Frustrating spins 1/2 on a polyhedron of 12 triangles and 3 quadrilaterals

All 11 sites have spin s = 1/2. H = Σ J Sᵢ·Sⱼ over 24 bonds:
J = 1 on 1–6, 2–4, 2–6, 2–11, 3–4, 4–5, 4–10, 5–6, 5–7, 6–8, 7–8, 7–9, 7–10, 8–11, 10–11
J = x on 1–2, 1–8, 2–3, 3–10, 4–6, 4–7, 6–7, 8–9, 9–10
As x rises from 0, bound the first point x* at which the ground state's total spin changes.

Bounds are rounded outwards (lower ones down, upper ones up), and the intercepts and slopes of the states' lines are rounded up. Percentages come from the printed bounds.

Write H = A + xB. For x ≤ 0, Lieb–Mattis applies to the sublattices {1,2,3,5,8,9,10} and {4,6,7,11}, of spins 7×1/2 = 7/2 and 4×1/2 = 2, so S = 3/2. Let E be the lowest energy with S = 3/2, and F that of the other 5 sectors. Certified diagonalization (<0.1 s) gives, at x = 0:
S | multiplets | energy ≥ | slope ⟨B⟩ ≤
1/2 | 132 | −5.128 | 0.990
3/2 | 165 | −5.492 | 1.824
5/2 | 110 | −4.171 | 1.824
7/2 | 44 | −2.212 | 1.849
9/2 | 10 | 0.486 | 2.087
The one sector left out has energy ≥ 3.749.

Split B into solvable pieces, with S(…) summing spins:
  S₂·S(1,3) ≥ −(1/2)×(1 + 1) = −1; likewise S₈·S(1,9) and S₁₀·S(3,9)
  0.5 S(4,6,7)² ≥ 0.5×(1/2)×(3/2) = 0.375
Subtract the squares' s(s+1) terms, 1.5×0.75 = 1.125. So B ≥ −3×1 + 0.375 − 1.125 = −3.75. By Weyl, F ≥ −5.128 − 3.75x while E's state at x = 0 gives E ≤ −5.491 + 1.824x, so x* ≥ 0.363/5.574 ≥ 0.0651.

E and F are concave, so they lie above their chords and below their states' lines ⟨A⟩ + x⟨B⟩. The spin holds while one of E's lines is under F's chords, and has changed once one of F's lines is under E's chords. A coarse scan first finds the spin changed at x = 0.5, so start there.
x = 0.5: E ≥ −4.716 with line −5.22 + 1.01x, and F ≥ −4.785 (S = 1/2) with line −4.875 + 0.183x.
  −5.491 + 1.824x minus F's chord is −0.363 at 0 and 0.206 at 0.5, so x* ≥ 0.5×0.363/0.569 ≥ 0.31.
  −4.875 + 0.183x minus E's chord is 0.617 at 0 and −0.0675 at 0.5, so x* ≤ 0.5×0.617/0.6845 ≤ 0.46.
x = 0.4: E ≥ −4.836 with line −5.375 + 1.35x, and F ≥ −4.819 (S = 1/2) with line −5.005 + 0.468x.
  [0, 0.4] is safe: at worst, at 0.4, −4.835 < −4.819.
  −5.375 + 1.35x minus F's chord is −0.016 at 0.4 and 0.085 at 0.5, so x* ≥ 0.4 + 0.1×0.016/0.101 ≥ 0.4158.
  −5.005 + 0.468x minus E's chord is 0.0182 at 0.4 and −0.055 at 0.5, so x* ≤ 0.4 + 0.1×0.0182/0.0732 ≤ 0.4249.
x = 0.43: E ≥ −4.7965 with line −5.3422 + 1.2694x, and F ≥ −4.8053 (S = 1/2) with line −4.9752 + 0.3955x.
  −5.3422 + 1.2694x minus F's chord is −0.01544 at 0.4 and 0.008942 at 0.43, so x* ≥ 0.4 + 0.03×0.01544/0.024382 ≥ 0.4189.
  −4.9752 + 0.3955x minus E's chord is 0.019 at 0.4 and −0.008635 at 0.43, so x* ≤ 0.4 + 0.03×0.019/0.027635 ≤ 0.4207.
x = 0.42: E ≥ −4.8094 with line −5.3542 + 1.2976x, and F ≥ −4.8094 (S = 1/2) with line −4.9859 + 0.4207x.
  −5.3542 + 1.2976x minus F's chord is −0.01616 at 0.4 and 0.000192 at 0.42, so x* ≥ 0.4 + 0.02×0.01616/0.016352 ≥ 0.4197.
  −4.9859 + 0.4207x minus E's chord is 0.000194 at 0.42 and −0.008499 at 0.43, so x* ≤ 0.42 + 0.01×0.000194/0.008693 ≤ 0.4203.

So 0.4197 ≤ x* ≤ 0.4203. The width is 0.14% of the lower end, and Weyl's bound reached 16% of that end. To first order in x, S = 1/2 would cross at (−5.128 + 5.492)/(1.824 − 0.99) ≈ 0.436. Classical spins start to cant near 0.333. Further diagonalization finds a ground state with S = 1/2 at x = 0.422, 0.5, 1, 1.5, 2, 3, 5 and 10.